Ground state of 13 particles with the Riesz repulsion 1/r² on a cone

13 identical classical particles lie on the cone z = ρ, ρ ≤ 1 (ρ is the distance from the z axis). Each of the 78 pairs adds v = 1/r², with r the straight-line distance. Enclose the lowest energy E₀ over all configurations.

Bounds, including the cost of any other n, are rounded outwards (lower ones down, upper ones up) after allowing for numerical error, which can move even a round value. Gaps come from the printed bounds.

The tangent in r² at r = 1.47 gives v ≥ 0.92554 − 0.21416r² (rounded outwards). All points lie in a ball of squared radius 1, so Σ_pairs r² ≤ 169, and E₀ ≥ 35.9. A regular 13-gon at ρ = 1 has the distances 0.479, 0.929, 1.326, 1.646, 1.87, 1.985. Unrounded, they give v = 4.365, 1.158, 0.5685, 0.3691, 0.2860, 0.2537, so E₀ ≤ 91.1.

The best of 600 numerical descents (point group C3v), with its particles grouped by place on the meridian, and with distances and energies from the unrounded positions:
particles | ρ | z | azimuths φ (°) | nearest r | Σv within
1 | 0 | 0 | – | 0.716 | 0
3 | 0.506 | 0.506 | 60 180 300 | 0.716 | 3.9063
9 | 1 | 1 | 0 39 81 120 159 201 240 279 321 | 0.673 | 30.0332
Pairs between rows add 5.8595 (1 with 2), 4.5000 (1 with 3), 24.3072 (2 with 3). The total, verified and rounded up, gives E₀ ≤ 68.607.

Let K(x, x′) = Σ_m K_m(s, s′) cos m(φ − φ′), s being the place on the meridian. If each K_m is a positive semidefinite form in a few functions of s, then Σ_ij K, with i = j included, is a sum of squares. Subtracting it and sharing the one-body terms among the pairs gives E₀ ≥ 78 min [v − 2K(x, x′) + W(x) + W(x′)] with W = −K(x, x)/12. With functions adapted to the trial configuration above, a semidefinite program picks K at sampled positions, and the minimum is then bounded rigorously on small cells that cover all positions. Its dual, the relaxed optimum, is a pair distribution that no configuration need have. The table gives its (uncertified) particle count and mean z in zones cut midway between the rows above. Gaps are relative to 13a|v′(a)| = 57.4, with a = 0.673 the median nearest distance.
functions for m = 0, 1, … | relaxed optimum | lower bound | gap | seconds
3 2 1 | 1.01 at ≈0, 0.02 at 0.51, 11.97 at 1 | 47.3 | 37% | 3.3
4 2 2 1 1 | 1.05 at ≈0, 1.17 at 0.48, 10.78 at 1 | 62.76 | 10% | 4.0
6 4 3 2 2 1 1 1 | 1 at ≈0, 2.48 at 0.49, 9.52 at 1 | 68.223 | 0.67% | 5.6
8 6 5 4 4 3 2 2 1 1 1 | 1 at ≈0, 2.66 at 0.49, 9.34 at 1 | 68.445 | 0.28% | 5.6
10 8 7 7 6 5 5 4 3 3 2 2 1 1 1 1 | 1 at ≈0, 2.67 at 0.49, 9.33 at 1 | 68.487 | 0.21% | 10

A harmonic costs nothing on a thin ring where its own sum vanishes. On the trial's largest row, the unrounded angles give Σ_ij cos m(φ − φ′) = 0, 0, 0.03, 0, 0, 0.13, 0, 0, 80.39, 0, 0, 0.58, 0, 0 for m = 1 to 14. Of the best kernel's gap of 0.120 (with shares from unrounded values), 52% is the trial's Σ_ij K, led by m = 0 (39%), m = 3 (8%) and m = 6 (4%). Passing from sampled positions to whole cells loses 9%, and the rest is pairs above the minimum.

The number n of particles with z < 0.75 is 4 in the trial and 3.67 in the best kernel's relaxed optimum. Once n is fixed, pairs with two, one or no particles there can have separate minima. For n = 4 a new kernel gives 6 × 0.931467 + 36 × 0.906151 + 36 × 0.843436 ≥ 68.573. One more kernel is made for n = 0 to 3 together and one for n = 5 to 13 together (25 s in all), and each n takes the best bound from any kernel, the earlier ones included:
n | E, at least
0 to 1 | 71.556
2 | 70.573
3 | 68.918
4 | 68.573
5 | 70.792
6 | 73.681
7 to 13 | 76.487
Every ground state thus has n = 4, and any other n costs at least 0.31 more. In all, 68.573 ≤ E₀ ≤ 68.607, a gap of 0.059% against the tangent's 57%.